Lower bounds from smaller clusters, for t π⁺ π⁻ π⁻

Four point charges move in continuous three-dimensional space, with H = Σ pᵢ²/2mᵢ + Σᵢ<ⱼ qᵢqⱼ/rᵢⱼ and ħ = 1. Particles 1 to 4 are t, π⁺, π⁻, π⁻, with charges +1, +1, −1, −1 and masses 26.58, 1.321, 1.321, 1.321 in muon masses, so that energies are in muonic hartree. Only Coulomb forces act, and nothing decays. E is the bottom of the spectrum, at zero total momentum, with identical particles symmetric in space. Labels such as 13 name groups of particles. Bound E by splitting H.

Bounds are rounded outwards (lower ones down, upper ones up), with each ν in the sums over pairs rounded down. Gaps, and percentages of them, come from the printed numbers.

If H is split into pieces, E is at least the sum of their ground energies. An attraction −g/r with kinetic energy νk²/2, where the momentum k is conjugate to the separation, has the ground energy −g²/(2ν). An isolated pair has ν = 1/mᵢ + 1/mⱼ:
attracting pairs | g | ν | energy alone
13, 14 | 1 | 1/26.58 + 1/1.321 | −0.6292
23, 24 | 1 | 1/1.321 + 1/1.321 | −0.3303

Drop the repulsions (12, 34) and divide each particle's kinetic energy equally among its attractions. Rounded down, the pairs get ν₁₃ = ν₁₄ = 0.3973; ν₂₃ = ν₂₄ = 0.7570, so E ≥ −½[2 × 1/0.3973 + 2 × 1/0.7570] ≥ −3.8380. Better, particle 1 gives 0.5 to 13 and 0.5 to 14; 2 gives 0.5 to 23 and 0.5 to 24; 3 gives 0.74 to 13 and 0.26 to 23; 4 gives 0.74 to 14 and 0.26 to 24. Then ν₁₃ = ν₁₄ = 0.5789; ν₂₃ = ν₂₄ = 0.5753, and E ≥ −½[2 × 1/0.5789 + 2 × 1/0.5753] ≥ −3.4657.

At zero total momentum p₁ can be eliminated, and any combination Σcₙpₙ with cⱼ − cᵢ = 1 (and c₁ = 0) is conjugate to the separation of i and j. A semidefinite program picks
k₁₃ = 0.27p₂ + p₃ + 0.08p₄, ν₁₃ = 0.649
k₁₄ = 0.27p₂ + 0.08p₃ + p₄, ν₁₄ = 0.649
k₂₃ = −0.62p₂ + 0.38p₃ − 0.1p₄, ν₂₃ = 0.899
k₂₄ = −0.62p₂ − 0.1p₃ + 0.38p₄, ν₂₄ = 0.899
To three decimals, Σνk² is 0.786p₂² + 0.792p₃² + 0.792p₄² + 0.066p₂·p₃ + 0.066p₂·p₄ + 0.071p₃·p₄, and twice the kinetic energy is 0.795p₂² + 0.795p₃² + 0.795p₄² + 0.075p₂·p₃ + 0.075p₂·p₄ + 0.075p₃·p₄. Unrounded, the latter minus the former is positive semidefinite. So E ≥ −½[2 × 1/0.649 + 2 × 1/0.899] ≥ −2.6532.

A triple can also keep part of a repulsion. Each takes a positive part of the kinetic form, which fixes its three ν (rounded here, with their shares of the isolated values; the rest of each is spent in triples that lack that pair). Its energy is at least inf (hφ)/φ for its Hamiltonian h and any φ > 0 (Barta). Here log φ is a polynomial of 255 terms in compactified distances, and Bernstein expansions verify the infimum. With optimized shares:
134: potential −0.62/r₁₃ − 0.62/r₁₄ + 0.67/r₃₄, with ν₁₃ = 0.4220 (53%), ν₁₄ = 0.4220 (53%), ν₃₄ = 0.5632 (37%). Its pair 13 alone would have −0.4555, and the triple is above −0.46138.
234: potential −0.36/r₂₃ − 0.36/r₂₄ + 0.33/r₃₄, with ν₂₃ = 0.5146 (34%), ν₂₄ = 0.5146 (34%), ν₃₄ = 0.0166 (1.1%). Its pair 23 alone would have −0.1259, and the triple is above −0.15573.
123 (and likewise 124): potential −0.38/r₁₃ − 0.64/r₂₃ + 0.5/r₁₂, with ν₁₃ = 0.3558 (45%), ν₂₃ = 0.7701 (51%), ν₁₂ = 0.1151 (14%). Its pair 23 alone would have −0.2659, and the triple is above −0.26841.
So E ≥ −0.46138 − 0.15573 − 2 × 0.26841 ≥ −1.1540.

Alternatively, keep all six forces. At each distance R of its nuclei, a hydrogen molecule's electrons lie above the clamped curve W(R), which includes 1/R and is bounded below separately. Let −ε(s) be the resulting lower bound on the nuclear motion sk²/2 + W, so that ε(0) = 1.1746. Let 3 and 4 play the molecule's electrons, with an inverse mass of at least a = 0.757, and keep only the relative motion of 1 and 2, whose inverse masses, rounded down, add up to ν = 0.79462. Scaling gives s = ν/a ≥ 1, and E ≥ −ε/a = −1.0118/0.757 ≥ −1.3366. Better, give a share θ of the whole potential to this molecule, with a = 0.7562, and the rest to a second, of opposite charges, in which 1 and 2 play the electrons, with inverse mass b = 0.03762. What is left lets the nuclei vibrate with s = (0.79462 − 2b)/a ≥ 0.95 and (1.514 − 2a)/b ≥ 0.042. So E ≥ −1.0118θ²/a − 1.1168(1 − θ)²/b, whose maximum, near θ = 0.957, is at least −1.2804. The value ε = 1.0118 isn't set by the well, but is all that is proved about W beyond R = 170.

From above, 200 correlated Gaussians give E ≤ −1.0055, in ball arithmetic. Relative to that energy:
pieces | E ≥ | gap | seconds
pairs, equal shares | −3.8380 | 282% | –
pairs, tuned shares | −3.4657 | 245% | –
pairs, mixed momenta | −2.6532 | 164% | 0.03
triples | −1.1540 | 15% | 95
one hydrogen molecule | −1.3366 | 33% | –
two hydrogen molecules | −1.2804 | 27% | –
Thus −1.1540 ≤ E ≤ −1.0055, from the row for triples. Triples close 91% of the gap that pairs leave.

The rest is uncertified. The triples' own trial energies add up to −1.1426, so up to about 7.7% of their gap comes from bounding them, and the rest from the splitting. With the repulsions dropped, the best triples would give about −2.56. In the Gaussian state the repulsion is 0.441 (12) and 0.465 (34), or 55% of the pairs' gap of 1.6477. Each triple's mean in that state exceeds its bound. The last column is the loss, relative to |E|, of the best splitting without that triple and its copies.
triple | mean | excess, over all copies | loss without it
134 | −0.42068 | 0.04070 | 28%
234 | −0.11354 | 0.04219 | 14%
123 (×2) | −0.23566 | 0.06550 | 63%

The relaxations' optimal ⟨1/r⟩, beside the Gaussian state's:
pairs | coupling | pairs' optimum | triples' optimum | Gaussians
12 | +1 | dropped | 0.39 | 0.441
13, 14 | −1 | 1.54 | 0.92 | 0.913
23, 24 | −1 | 1.11 | 0.59 | 0.545
34 | +1 | dropped | 0.35 | 0.465